Anticommutation bounds for Ising bonds with mixed axes in a field on a polyhedron of 4 triangles and 4 quadrilaterals

With Pauli matrices X, Y, Z on 8 sites, H is the sum of
−XᵢXⱼ on i–j = 1–2, 2–4, 3–5, 3–8, 4–7, 5–6
−ZᵢZⱼ on i–j = 1–8, 6–7, 6–8
−YᵢYⱼ on i–j = 1–7, 2–3, 3–4, 4–5, 7–8
−2Zᵢ on every site
Bound its lowest eigenvalue E₀.

Bounds, including those on the stars' eigenvalues, are rounded outwards (lower ones down, upper ones up). Percentages come from the printed bounds.

The 22 terms alone give E₀ ≥ −14×1 − 8×2 = −30. If strings P anticommute in pairs, (Σ cP)² = Σ c². Split H into such groups, and add up their minima:
  −X₁X₂ − 2Z₁ ≥ −√5
  −X₂X₄ − Y₂Y₃ − 2Z₂ ≥ −√6
  −X₃X₅ − Y₃Y₄ − 2Z₃ ≥ −√6
  −X₃X₈ − Y₇Y₈ − 2Z₈ ≥ −√6
  −X₄X₇ − Y₁Y₇ − 2Z₇ ≥ −√6
  −X₅X₆ − Y₄Y₅ − 2Z₅ ≥ −√6
  the 5 terms left, one by one, ≥ −7
So E₀ ≥ −√5 − 5×√6 − 3×1 − 2×2 ≥ −21.484.

Halving some terms between two groups does better:
  −0.5X₁X₂ − 0.5Y₁Y₇ − 2Z₁ ≥ −√4.5
  −0.5X₁X₂ − 0.5Y₂Y₃ − 2Z₂ ≥ −√4.5
  −X₂X₄ − Y₃Y₄ − 2Z₄ ≥ −√6
  −0.5X₃X₅ − 0.5Y₂Y₃ − 2Z₃ ≥ −√4.5
  −0.5X₃X₅ − Y₄Y₅ − 2Z₅ ≥ −√5.25
  −0.5X₃X₈ − Z₁Z₈ − 0.5Y₇Y₈ ≥ −√1.5
  −0.5X₃X₈ − 0.5Y₇Y₈ − 2Z₈ ≥ −√4.5
  −0.5X₄X₇ − Z₆Z₇ ≥ −√1.25
  −0.5X₄X₇ − 0.5Y₁Y₇ − 2Z₇ ≥ −√4.5
  −0.5X₅X₆ − Z₆Z₈ ≥ −√1.25
  −0.5X₅X₆ − 2Z₆ ≥ −√4.25
So E₀ ≥ −5×√4.5 − √6 − √5.25 − √1.5 − 2×√1.25 − √4.25 ≥ −20.870.

Or split H into stars, each with the field on a site and half of each of its bonds. Their lowest eigenvalues are at least −2.599 for {1}, −2.292 for {2,5}, −2.45 for {3,4}, −3.042 for {6}, −2.739 for {7} and −3.083 for {8}, so E₀ ≥ −20.947.

From above, take a stabilizer state with Z₁ = Z₂ = Z₃ = Z₄ = Z₅ = Z₆ = Z₇ = Z₈ = +1. Then Z₁Z₈ = Z₁·Z₈ = +1, Z₆Z₇ = Z₆·Z₇ = +1 and Z₆Z₈ = Z₆·Z₈ = +1. The other 11 terms average 0, as each anticommutes with one of these (X₁X₂ with Z₁, X₂X₄ with Z₂, X₃X₅ with Z₃, X₃X₈ with Z₃, X₄X₇ with Z₄, X₅X₆ with Z₅, Y₁Y₇ with Z₁, Y₂Y₃ with Z₂, …). So E₀ ≤ −8×2 − 3×1 = −19.

Diagonalization certifies −20.06722 ≤ E₀ ≤ −20.06721. Relative to that upper bound, the groups are 4.0% off, the stars 4.4% and the stabilizer state 5.3%. A moment bound minimizes ⟨H⟩ requiring only ⟨O†O⟩ ≥ 0, for O in the span of 1 and:
  the 24 single Paulis (92 moments after symmetry): E₀ ≥ −20.351, 1.4% off
  the 22 terms, knowing only which anticommute (Lovász): E₀ ≥ −20.656, 2.9% off
  the terms, with their true products (191 moments): E₀ ≥ −20.551, 2.4% off
  + all strings on a site or bond (1464 moments, 2 s): E₀ ≥ −20.06752, 0.0015% off
  + products of touching terms (1934 moments, 2 s): E₀ ≥ −20.06729, <0.001% off
  + products of any two terms (4211 moments, 26 s): E₀ ≥ −20.06722, <0.001% off

Uncertified means of each type of term:
term | Lovász | last relaxation | a ground state
XX | 0.291 | 0.189 | 0.189
ZZ | 0.936 | 0.951 | 0.951
YY | 0.285 | 0.184 | 0.184
Z | 0.918 | 0.948 | 0.948